Order of two Bloch levels at X in a tetragonal lattice with space group P4₁22

A particle in the infinite continuum has H = −∇² + V, with

V = 0.3 C₁ − 0.3 C₂
C₁ = cos x + cos y
C₂ = cos x sin y cos z − sin x cos y sin z

The coordinates are the phases bᵢ·r of the cell's reciprocal basis, so ∇² = ∂x² + ∂y² + 0.25∂z², with energies in units of ħ²b₁²/2m. Reciprocal vectors G = (h, j, l) have integer entries, and |G|² = h² + j² + 0.25l².

At Bloch vector k = (1/2, 0, 0), sector A is odd under (x, y, z) → (−x, −y, z + π) and (−x, y, −z). Sector B is even under (−x, −y, z + π) and (−x, y, −z). Bound their lowest levels, E_A and E_B, and Δ = E_B − E_A.

Bounds are rounded outwards (lower ones down, upper ones up), and each term in a sum's upper bound is rounded up. Percentages and bounds on Δ come from the printed numbers.

Term by term V ≥ −(0.3×2 + 0.3×2) = −1.2, and subdividing the cell proves V ≥ v = −0.725.

Sector A has symmetrized waves of kinetic energy 0.25, 0.5, 1.25, …, of which seven are needed.

function | kinetic energy t | mean square
f₁ = sin(x/2) | 0.25 | 1/2
f₂ = sin(x/2) cos y | 1.25 | 1/4
f₃ = sin(x/2) sin y cos z | 1.5 | 1/8
f₄ = cos(x/2) cos y sin z | 1.5 | 1/8
f₅ = sin(3x/2) | 2.25 | 1/2
f₆ = sin(3x/2) sin y cos z | 3.5 | 1/8
f₇ = cos(3x/2) cos y sin z | 3.5 | 1/8

C₁f₁ = −(1/2) f₁ + f₂ + (1/2) f₅
C₂f₁ = −(1/2) f₃ − (1/2) f₄ + (1/2) f₆ + (1/2) f₇
Vf₁ = −0.15 f₁ + 0.3 f₂ + 0.15 f₃ + 0.15 f₄ + 0.15 f₅ − 0.15 f₆ − 0.15 f₇

So f₁ has energy θ = 0.25 − 0.15 = 0.1, and squared couplings (after normalization) w₂ = 0.3²/2 = 0.045, w₃ = 0.15²/4 = 0.005625, w₄ = 0.15²/4 = 0.005625, w₅ = 0.15² = 0.0225, w₆ = 0.15²/4 = 0.005625 and w₇ = 0.15²/4 = 0.005625. W = V − v is nonnegative with mean 0.575 in f₁, so Cauchy–Schwarz gives W ≥ |Wf₁⟩⟨Wf₁|/⟨f₁, Wf₁⟩ (Aronszajn). This rank-one term lifts the lowest level of −∇² + v from −0.475 to at least E, for any E between that and the next level, −0.225, at which Σ w/(t + v − E) ≤ 0.575²/(E + 0.475) − 0.575. At E = −0.23 the left side is 0.045/0.755 + 0.01125/1.005 + 0.0225/1.755 + 0.01125/3.005 ≤ 0.060 + 0.012 + 0.013 + 0.004 = 0.089 and the right is at least 0.774, so E_A ≥ −0.23. V averages −0.15 in f₂, so f₁ + u f₂ has energy (0.1 + 0.3 u + 0.55 u²)/(1 + 0.5 u²), and u = −0.29 gives E_A ≤ 0.06.

Sector B starts at t = 0.25, 0.5, 1.25, …, of which seven are needed.

function | t | mean square
g₁ = cos(x/2) | 0.25 | 1/2
g₂ = cos(x/2) cos y | 1.25 | 1/4
g₃ = sin(x/2) cos y sin z | 1.5 | 1/8
g₄ = cos(x/2) sin y cos z | 1.5 | 1/8
g₅ = cos(3x/2) | 2.25 | 1/2
g₆ = sin(3x/2) cos y sin z | 3.5 | 1/8
g₇ = cos(3x/2) sin y cos z | 3.5 | 1/8

C₁g₁ = (1/2) g₁ + g₂ + (1/2) g₅
C₂g₁ = −(1/2) g₃ + (1/2) g₄ − (1/2) g₆ + (1/2) g₇
Vg₁ = 0.15 g₁ + 0.3 g₂ + 0.15 g₃ − 0.15 g₄ + 0.15 g₅ + 0.15 g₆ − 0.15 g₇

Here θ = 0.25 + 0.15 = 0.4, and w₂ = 0.3²/2 = 0.045, w₃ = 0.15²/4 = 0.005625, w₄ = 0.15²/4 = 0.005625, w₅ = 0.15² = 0.0225, w₆ = 0.15²/4 = 0.005625 and w₇ = 0.15²/4 = 0.005625. Now W has mean 0.875, and E = −0.23 lies between −0.475 and −0.225. The sum is 0.045/0.755 + 0.01125/1.005 + 0.0225/1.755 + 0.01125/3.005 ≤ 0.060 + 0.012 + 0.013 + 0.004 = 0.089, against 0.875²/0.245 − 0.875 ≥ 2.25, so E_B ≥ −0.23. V averages 0.15 in g₂, so g₁ + u g₂ has energy (0.4 + 0.3 u + 0.7 u²)/(1 + 0.5 u²), and u = −0.29 gives E_B ≤ 0.36.

So far −0.29 ≤ Δ ≤ 0.59, which leaves the order open. Now let P project on a sector's n functions of least kinetic energy, listed above or not. Ritz's upper bound ignores the rest. Schur's lower bound keeps the couplings to them, but lowers V to −0.725 among them. Aronszajn's lowers W = V + 0.725 ≥ 0 to WP(PWP)⁻¹PW, and also bounds the second level, which Temple's inequality needs.

sector | n | Ritz (upper) | Schur | Aronszajn | Temple | (upper − best lower)/splitting | time
A | 1 | 0.10 | −0.23 | −0.23 | no bound | 139% | 6 ms
A | 4 | 0.057 | 0.021 | 0.024 | −0.049 | 14% | 4 ms
A | 9 | 0.0385 | 0.0322 | 0.0325 | 0.0061 | 2.5% | 5 ms
A | 21 | 0.03367 | 0.03333 | 0.03334 | 0.03095 | 0.14% | 8 ms
A | 49 | 0.0333781 | 0.0333759 | 0.0333759 | 0.0333413 | 0.00092% | 12 ms
B | 1 | 0.40 | −0.23 | −0.23 | no bound | 265% | 5 ms
B | 4 | 0.335 | 0.222 | 0.239 | no bound | 40% | 5 ms
B | 9 | 0.284 | 0.266 | 0.267 | −0.226 | 7.1% | 7 ms
B | 21 | 0.27183 | 0.27113 | 0.27115 | 0.23429 | 0.29% | 7 ms
B | 49 | 0.2712368 | 0.2712269 | 0.2712271 | 0.2702205 | 0.0041% | 14 ms
B | 113 | 0.27122778 | 0.27122775 | 0.27122775 | 0.27122411 | 1.3×10⁻⁵% | 35 ms

Hence 0.23784965 ≤ Δ ≤ 0.23785188, and A is lower. Among all the levels at this k (uncertified), E_A is band 1 and E_B is band 2.

First-order perturbation theory gives Δ = 0.3. Second order gives 0.1 − 0.045/1 − 0.01125/1.25 − 0.0225/2 − 0.01125/3.25 ≈ 0.03129 for A, which is provably too low, by about 0.88% of |Δ|. For B it gives 0.4 − 0.045/1 − 0.01125/1.25 − 0.0225/2 − 0.01125/3.25 ≈ 0.33129, which is provably too high, by about 25% of |Δ|.

Against E_B ≈ 0.27123, at n = 9 the Ritz value, 0.28304, is 0.01181 too high and the Schur bound, 0.26671, is 0.00452 too low. The omitted part of the state has mean kinetic energy 2.9 and mean potential −0.05 (uncertified), where the bound assumes −0.725. Giving every omitted function the least of their kinetic energies, 2.5, makes the Schur bound 0.26144, which multiplies its error by 2.2. Using the floor −1.2 instead makes the Schur bound 0.26056, which multiplies its error by 2.4.